Seven strictly correlated electrons in a harmonic wire

On a continuous line, ρ is the density of oscillator levels of unit length, occupied by 2 in n = 0, 1 in n = 1, 2 in n = 2 and 2 in n = 3. Pairs at distance d repel with w = 1/d. V is the least mean repulsion of any plan, a joint distribution of the seven positions with density ρ.

Bounds on the repulsion are rounded outwards (lower ones down, upper ones up). Gaps come from the printed numbers.

Let N(x) be the mean number to the left of x. For falling, convex w, Seidl's plan is optimal (Colombo, De Pascale and Di Marino): draw t uniformly from (0, 1), and put the electrons where N(x) = t, t + 1, t + 2, t + 3, t + 4, t + 5 and t + 6. It keeps the count in every interval as steady as whole numbers allow. Here the electrons' territories meet at x = −1.75, −0.95, −0.29, 0.29, 0.95 and 1.75.

To bound its energy, cut t into K equal slices. Since w is convex, a pair's mean repulsion in a slice is at least w at its mean distance (Jensen), and at most the chord of w there, drawn across all distances that the positions' ranges allow (w at the least, if they are unbounded). For K = 5, with the chords from unrounded positions:
t | ranges of the positions | mean positions | repulsion ≥ | ≤
0 to 0.2 | −∞ to −2.46, −1.75 to −1.61, −0.95 to −0.79, −0.29 to −0.18, 0.29 to 0.41, 0.95 to 1.12, 1.75 to 1.89 | −2.731, −1.678, −0.866, −0.235, 0.352, 1.030, 1.818 | 15.48 | 16.56
0.2 to 0.4 | −2.46 to −2.22, −1.61 to −1.46, −0.79 to −0.65, −0.18 to −0.06, 0.41 to 0.53, 1.12 to 1.29, 1.89 to 2.04 | −2.329, −1.533, −0.722, −0.118, 0.469, 1.206, 1.963 | 15.96 | 16.42
0.4 to 0.6 | −2.22 to −2.04, −1.46 to −1.29, −0.65 to −0.53, −0.06 to 0.06, 0.53 to 0.65, 1.29 to 1.46, 2.04 to 2.22 | −2.124, −1.377, −0.591, 0.000, 0.591, 1.377, 2.124 | 16.07 | 16.51
0.6 to 0.8 | −2.04 to −1.89, −1.29 to −1.12, −0.53 to −0.41, 0.06 to 0.18, 0.65 to 0.79, 1.46 to 1.61, 2.22 to 2.46 | −1.963, −1.206, −0.469, 0.118, 0.722, 1.533, 2.329 | 15.96 | 16.42
0.8 to 1 | −1.89 to −1.75, −1.12 to −0.95, −0.41 to −0.29, 0.18 to 0.29, 0.79 to 0.95, 1.61 to 1.75, 2.46 to ∞ | −1.818, −1.030, −0.352, 0.235, 0.866, 1.678, 2.731 | 15.48 | 16.56

Averaging over the slices, with the last upper bound standing for V in gap/V:
K | V ≥ | V ≤ | gap/V | time
1 | 15.7 | no bound | – | 0.04 s
2 | 15.7 | 20.6 | 31% | 0.04 s
5 | 15.790 | 16.494 | 4.5% | 0.1 s
20 | 15.809 | 15.868 | 0.37% | 0.4 s
100 | 15.8115 | 15.8162 | 0.030% | 2 s
500 | 15.81176 | 15.81228 | 0.0033% | 11 s

The dual certificate is the Kantorovich potential u, whose slope at x is the leftward force from the other electrons when one is at x. With u(−∞) = 0, uncertified and from unrounded positions:
x | ρ | N(x) | the others | u′ | u
−3 | 0.12 | 0.026 | −1.7, −0.9, −0.3, 0.3, 1.0, 1.8 | 1.19 | 2.42
−2.5 | 0.57 | 0.177 | −1.6, −0.8, −0.2, 0.4, 1.1, 1.9 | 2.09 | 3.22
−2 | 1.3 | 0.650 | −1.3, −0.5, 0.1, 0.7, 1.5, 2.3 | 2.73 | 4.48
−1.5 | 1.3 | 1.345 | −2.3, −0.7, −0.1, 0.5, 1.2, 2.0 | 0.82 | 5.45
−1 | 1.2 | 1.934 | −1.8, −0.3, 0.3, 0.9, 1.7, 2.8 | 1.77 | 6.01
−0.5 | 1.7 | 2.649 | −2.0, −1.3, 0.1, 0.7, 1.5, 2.3 | 1.77 | 6.95
0 | 1.7 | 3.500 | −2.1, −1.4, −0.6, 0.6, 1.4, 2.1 | 0.00 | 7.35
0.5 | 1.7 | 4.351 | −2.3, −1.5, −0.7, −0.1, 1.3, 2.0 | −1.77 | 6.95
1 | 1.2 | 5.066 | −2.8, −1.7, −0.9, −0.3, 0.3, 1.8 | −1.77 | 6.01
1.5 | 1.3 | 5.655 | −2.0, −1.2, −0.5, 0.1, 0.7, 2.3 | −0.82 | 5.45
2 | 1.3 | 6.350 | −2.3, −1.5, −0.7, −0.1, 0.5, 1.3 | −2.73 | 4.48
2.5 | 0.57 | 6.823 | −1.9, −1.1, −0.4, 0.2, 0.8, 1.6 | −2.09 | 3.22
3 | 0.12 | 6.974 | −1.8, −1.0, −0.3, 0.3, 0.9, 1.7 | −1.19 | 2.42